Sums of squares for a spin-½ chain of period two with XIX, XXZ, ZYY and ZX terms

Each cell n ∈ ℤ has two spins ½, with Pauli matrices (Xₙ, Yₙ, Zₙ) and (X′ₙ, Y′ₙ, Z′ₙ), and

H = Σₙ [XₙXₙ₊₁ + XₙX′ₙZₙ₊₁ − ZₙY′ₙYₙ₊₁ + 0.5 ZₙX′ₙ].

Bound the ground-state energy per cell, e, by writing H as a constant plus squares.

Bounds are rounded outwards (lower ones down, upper ones up), but values after ≈ are rounded to the nearest. Gaps come from the printed numbers.

Term by term, e ≥ −3.5. Anticommuting terms do better: (−Z₁Y′₁Y₂ + X₂X₃ + X₂X′₂Z₃ + 0.5Z₂X′₂)² = 3.25, so e ≥ −√3.25 ≥ −1.803.

A square A†A has a nonnegative mean, and a Pauli string's lies in [−1, 1]. Write ≃ for equality once summed over translates.
A = 7 + 2Z₂X′₂ + 4X₂X₃ + X₁X′₁Z₂ − 4Z₁Y′₁Y₂ + 3X₂X′₂Z₃ has A†A = 95 + 28Z₂X′₂ + 56X₂X₃ + 14X₁X′₁Z₂ − 56Z₁Y′₁Y₂ + 42X₂X′₂Z₃ + 4X₁X′₁X′₂ ≃ 95 + 28Z₁X′₁ + 56X₁X₂ + 56X₁X′₁Z₂ − 56Z₁Y′₁Y₂ + 4X₁X′₁X′₂.
The summand of H is then ≃ (1/56) A†A − 95/56 − (1/14) X₁X′₁X′₂, so e ≥ −95/56 − 1/14 = −99/56 ≈ −1.7679.

Matrix-product states of bond dimension χ give e ≤ −1.611 (χ = 2), −1.625 (χ = 4) and −1.627 (χ = 8 to 32). The best product state found has −1.434, which puts the correlation energy at about 0.193. Gaps to −1.627 below are fractions of that.

A semidefinite program finds the best squares built from all strings, of limited length, in a window of sites (ordered 1, 1′, 2, …), with leftover terms of H bounded by their size:

most factors | most sites spanned | window | strings | e ≥ | gap | time
1 | 1 | 4 | 13 | −3.5 | 970% | 0.02 s
1 | 1 | 12 | 37 | −3.5 | 970% | 0.03 s
2 | 2 | 4 | 40 | −2.466 | 435% | 0.02 s
2 | 2 | 10 | 112 | −2.415 | 408% | 0.07 s
2 | 3 | 6 | 100 | −1.981 | 183% | 0.06 s
3 | 3 | 4 | 112 | −2.292 | 345% | 0.04 s
3 | 3 | 6 | 208 | −1.715 | 46% | 0.2 s
2 | 3 | 10 | 184 | −1.976 | 181% | 0.3 s
3 | 3 | 8 | 304 | −1.706 | 41% | 2 s
3 | 4 | 6 | 397 | −1.703 | 39% | 0.9 s
4 | 4 | 6 | 640 | −1.703 | 39% | 3 s

So −1.703 ≤ e ≤ −1.627. The lower bound comes from the row (4, 4, 6), by a separate certificate that is not printed.

uncertified mean | best row's optimum | trial state
XₙXₙ₊₁ | −0.651 | −0.624
XₙX′ₙZₙ₊₁ | −0.393 | −0.426
ZₙY′ₙYₙ₊₁ | 0.454 | 0.353
ZₙX′ₙ | −0.407 | −0.449
XₙX′ₙX′ₙ₊₁ | 0.713 | 0.705